H in a harmonic well, odd in z: from a local energy fitted at a few configurations to a proof

An electron moves at distance r from a charge 1 fixed at the origin, and at distance ρ from the z axis. A harmonic trap centred on the origin has frequency 0.06 along z and 0 across. E is the lowest level with angular momentum 0 about the z axis that is odd in z. In atomic units
  H = −∇²/2 + V, with V = 9z²/5000 − 1/r.
A large variational calculation gives E ≈ −0.099758 (computed), and the continuum for this symmetry starts at 0.09. The task is to prove a lower bound without a basis set.

The configurations are 0 ≤ ρ ≤ r, and V = −1/r + 9r²/5000 − 9ρ²/5000. The lowest state is unique and has no nodes beyond those that its symmetry forces, so it is χ times a function of r and ρ, where χ = z. As ∇²χ = 0, ∇²(χf) = χΔf, where Δf = ∇²f + 2∇χ·∇f/χ. Then
  |∇r|² = 1, |∇ρ|² = 1, ∇r·∇ρ = ρ/r, Δr = 4/r, Δρ = 1/ρ.

The local energy of φ = χ exp(−S) is
  W = Hφ/φ = V + ΔS/2 − |∇S|²/2.
For any state ψ of this form, integration by parts gives ⟨ψ|H − W|ψ⟩ = ∫|∇ψ − ψ∇φ/φ|²/2 ≥ 0, so E ≥ inf W (Barta's inequality). Here S must be finite inside the region. It may have cusps, but no kink across a surface, which would add a delta function to W. It is easy to choose the coefficients that maximize the lowest W on a sample of configurations, but that proves nothing, since the optimum tends to push W down wherever it is not sampled. So minimize W numerically to find a counterexample, a simple configuration where W is lower, add it to the sample, and optimize again. The coefficients are rounded one at a time, optimizing the rest again. Rounding can lower W a little. The final bound is a round number just below inf W, and its gap to E comes from the printed numbers. Where W can diverge, the constraint is that its leading coefficient is not negative. Limits are for ε → 0⁺.

Take S = αr + βr(r² − ρ²)/(5 + r) + γrρ²/(50 + r²) + δρ³/r², for which
  ∂S/∂r = α − 2δρ³/r³ + β(r² − ρ²)/(5 + r) + 2βr²/(5 + r) − βr(r² − ρ²)/(5 + r)² + γρ²/(50 + r²) − 2γr²ρ²/(50 + r²)²,
  ∂S/∂ρ = 3δρ²/r² − 2βrρ/(5 + r) + 2γrρ/(50 + r²),
  ΔS = 4α/r + 9δρ/r² − 14δρ³/r⁴ + 4β(r² − ρ²)/(r(5 + r)) + 10βr/(5 + r) − 4βρ²/(r(5 + r)) − 6β(r² − ρ²)/(5 + r)² − 4βr²/(5 + r)² + 4βρ²/(5 + r)² + 2βr(r² − ρ²)/(5 + r)³ + 4γr/(50 + r²) + 8γρ²/(r(50 + r²)) − 22γrρ²/(50 + r²)² + 8γr³ρ²/(50 + r²)³.
The last three terms of S were picked by scanning about 60 simple ones, with constants sized from the variational wave function. That scan already optimized S over all configurations, and proved E ≥ −0.10064 with
  S = 0.5081r + 0.0188r(r² − ρ²)/(5 + r) + 0.02rρ²/(50 + r²) − 0.0017ρ³/r².
Here the coefficients are found again from a sample, and the known optimum's gap to E sets how finely to round, and when to stop.

Begin with a sample of typical configurations, drawn at random from the variational wave function and moved to the nearest points of a coarse grid:
  r = 3, ρ = 1 (at 19° to the axis): W ≈ −0.31893 + 0.66667α + 1.8802β + 0.11534γ + 0.41358δ − (0.70711α + 1.8562β + 0.032298γ + 0.026189δ)² − (0.5β − 0.067797γ − 0.22222δ)²
  r = 4.4, ρ = 0.4 (at 5° to the axis): W ≈ −0.19271 + 0.45455α + 2.2764β + 0.12753γ + 0.09178δ − (0.70711α + 3.6569β + 0.0039829γ + 0.00053126δ)² − (0.26369β − 0.035737γ − 0.017459δ)²
  r = 3, ρ = 2 (at 42° to the axis): W ≈ −0.32433 + 0.66667α + 1.597β + 0.15627γ + 0.30864δ − (0.70711α + 1.1601β + 0.12919γ + 0.20951δ)² − (0.79057β − 0.1072γ − 0.70273δ)²
  r = 4, ρ = 2 (at 30° to the axis): W ≈ −0.2284 + 0.5α + 1.9918β + 0.14498γ + 0.34375δ − (0.70711α + 2.4094β + 0.10779γ + 0.088388δ)² − (1.0887β − 0.14845γ − 0.45928δ)²
  r = 8, ρ = 6 (at 49° to the axis): W ≈ −0.0746 + 0.25α + 2.1966β + 0.10424γ + 0.052734δ − (0.70711α + 3.6318β + 0.41917γ + 0.29831δ)² − (3.4538β − 0.39386γ − 0.78926δ)²

Round 1. The best coefficients for the sample are about δ = 0.25, γ = −0.033, β = 0.0697 and α = 0.2328, and the lowest W in it is then −0.08571. That is above the computed E, so W must be lower somewhere else.
A counterexample is r = ε, ρ = ε (at the origin, perpendicular to the axis), where
  εW → 2α − 5δ/2 − 1.
With these coefficients that is −1.2, so W → −∞. Add it to the sample.

Round 2. The best coefficients for the sample are about δ = 0.025, γ = 0.0019, β = 0.0131 and α = 0.5314, and the lowest W in it is then −0.09835. That is above the computed E, so W must be lower somewhere else.
A counterexample is r = 0.2, ρ = 0.2 (perpendicular to the axis), where
  W ≈ −5 + 10α + 0.1154β + 0.02395γ − 12.5δ − (0.7071α + 0.001695γ + 0.7071δ)².
With these coefficients that is −0.1517. Add it to the sample.

Round 3. The best coefficients for the sample are about δ = 0.02, γ = 0.0057, β = 0.0136 and α = 0.5303, and the lowest W in it is then −0.09860. That is above the computed E, so W must be lower somewhere else.
A counterexample is r = 5, ρ = 5 (perpendicular to the axis), where
  W ≈ −0.2 + 0.4α + 1.5β + 0.1852γ − 0.5δ − (0.7071α + 0.55γ + 0.7071δ)².
With these coefficients that is −0.1303. Add it to the sample.

Round 4. The best coefficients for the sample are about δ = −0.0012, γ = 0.029, β = 0.0206 and α = 0.5009, and the lowest W in it is then −0.09916. That is above the computed E, so W must be lower somewhere else.
A counterexample is r = 0.08, ρ = 0.03 (at 22° to the axis), where
  W ≈ −12.5 + 25α + 0.1β + 0.0041γ + 16.5δ − (0.707α + 0.00228β + 0.0000382γ + 0.0373δ)² − (0.000619β − 0.0000629γ − 0.277δ)².
With these coefficients that is −0.1205. Add it to the sample.

Round 5. The best coefficients for the sample are about δ = −0.0015, γ = 0.0287, β = 0.0204 and α = 0.502, and the lowest W in it is then −0.09922. That is above the computed E, so W must be lower somewhere else.
A counterexample is r = 0.4, ρ = 0.2 (at 30° to the axis), where
  W ≈ −2.4998 + 5α + 0.42417β + 0.023854γ + 3.4375δ − (0.70711α + 0.045976β + 0.001688γ + 0.088388δ)² − (0.018144β − 0.0019533γ − 0.45928δ)².
With these coefficients that is −0.1122. Add it to the sample.

Round 6. The best coefficients for the sample are about δ = −0.00176, γ = 0.0275, β = 0.02006 and α = 0.5051, and the lowest W in it is then −0.09957. That is above the computed E, so W must be lower somewhere else.
A counterexample is r = 0.8, ρ = 0.5 (at 39° to the axis), where
  W ≈ −1.2493 + 2.5α + 0.69363β + 0.055426γ + 1.3794δ − (0.70711α + 0.13608β + 0.010384γ + 0.17263δ)² − (0.076136β − 0.0087201γ − 0.64686δ)².
With these coefficients that is −0.10305. Add it to the sample.

Round 7. The best coefficients for the sample are about δ = −0.0019, γ = 0.0268, β = 0.01986 and α = 0.5069, and the lowest W in it is then −0.09980.
A counterexample is r = 6, ρ = 1 (at 10° to the axis), where
  W ≈ −0.103667 + 0.333333α + 2.46907β + 0.139721γ + 0.119599δ − (0.707107α + 5.52245β + 0.0177828γ + 0.00327364δ)² − (0.7606β − 0.097286γ − 0.0581014δ)².
With these coefficients that is −0.10187. Add it to the sample.

Round 8. The best coefficients for the sample are about δ = −0.0037, γ = 0.0314, β = 0.0192 and α = 0.508, and the lowest W in it is then −0.10011.
A counterexample is r = 9, ρ = 9 (perpendicular to the axis), where
  W ≈ −0.11111 + 0.22222α + 1.9286β + 0.049998γ − 0.27778δ − (0.70711α + 0.77097γ + 0.70711δ)².
With these coefficients that is −0.10361. Add it to the sample.

Round 9. The best coefficients for the sample are about δ = −0.0018, γ = 0.0214, β = 0.01894 and α = 0.5071, and the lowest W in it is then −0.10012.
A counterexample is r = 1.5, ρ = 1 (at 42° to the axis), where
  W ≈ −0.664417 + 1.33333α + 1.06403β + 0.102504γ + 0.617284δ − (0.707107α + 0.376566β + 0.0394339γ + 0.209513δ)² − (0.243252β − 0.030261γ − 0.702728δ)².
With these coefficients that is −0.10116. Add it to the sample.

Round 10. The best coefficients for the sample are about δ = −0.0018, γ = 0.0203, β = 0.01878 and α = 0.5085, and the lowest W in it is then −0.10028.
A counterexample is r = 7, ρ = 7 (perpendicular to the axis), where
  W ≈ −0.142857 + 0.285714α + 1.75β + 0.108568γ − 0.357143δ − (0.707107α + 0.703499γ + 0.707107δ)².
With these coefficients that is −0.10067. Add it to the sample.

Round 11. The best coefficients for the sample are about δ = −0.0015, γ = 0.0185, β = 0.01872 and α = 0.5085, and the lowest W in it is then −0.10031.
A counterexample is r = 5, ρ = 2 (at 24° to the axis), where
  W ≈ −0.1622 + 0.4α + 2.235β + 0.14163γ + 0.2704δ − (0.70711α + 3.7123β + 0.087996γ + 0.045255δ)² − (1.2961β − 0.17282γ − 0.31108δ)².
With these coefficients that is −0.10064. Add it to the sample.

Round 12. The best coefficients for the sample are about δ = −0.0017, γ = 0.0176, β = 0.01836 and α = 0.5088, and the lowest W in it is then −0.10046.
A counterexample is r = 2.3, ρ = 2 (at 60° to the axis), where
  W ≈ −0.43246 + 0.86957α + 1.1391β + 0.17706γ − 0.29981δ − (0.70711α + 0.33549β + 0.14368γ + 0.46493δ)² − (0.44007β − 0.058102γ − 0.7921δ)².
With these coefficients that is −0.10074. Add it to the sample.

Round 13. The best coefficients for the sample are about δ = −0.002, γ = 0.0182, β = 0.01835 and α = 0.5089, and the lowest W in it is then −0.10049.
A counterexample is r = 4.5, ρ = 2.9 (at 40° to the axis), where
  W ≈ −0.20091 + 0.44444α + 1.9351β + 0.15902γ + 0.22811δ − (0.70711α + 2.2264β + 0.20515γ + 0.18925δ)² − (1.4855β − 0.20088γ − 0.67366δ)².
With these coefficients that is −0.10067. Add it to the sample.

Round 14. The best coefficients for the sample are about δ = −0.0017, γ = 0.0195, β = 0.0187 and α = 0.5082, and the lowest W in it is then −0.10054.
A counterexample is r = 1.8, ρ = 1.4 (at 51° to the axis), where
  W ≈ −0.553252 + 1.11111α + 1.08134β + 0.13604γ + 0.114693δ − (0.707107α + 0.364074β + 0.0749268γ + 0.332699δ)² − (0.329412β − 0.0420736γ − 0.806584δ)².
With these coefficients that is −0.10068. Add it to the sample.

Round 15. The best coefficients for the sample are about δ = −0.002, γ = 0.02, β = 0.01867 and α = 0.5084, and the lowest W in it is then −0.10058.
No configuration is much lower now. With S = 0.5084r + 0.01867r(r² − ρ²)/(5 + r) + 0.02rρ²/(50 + r²) − 0.002ρ³/r², the inequality W ≥ −0.10067, with its denominators cleared, was verified rigorously for all configurations by Bernstein subdivision. That proves E ≥ −0.10067, which leaves a gap of 0.00091 to the computed E. This bound is worse than the −0.10064 that the scan had already proved. Without rounding, the lowest W in the sample could reach −0.10056 (computed). So no coefficients can give more than about that, and the rest of the gap needs more terms.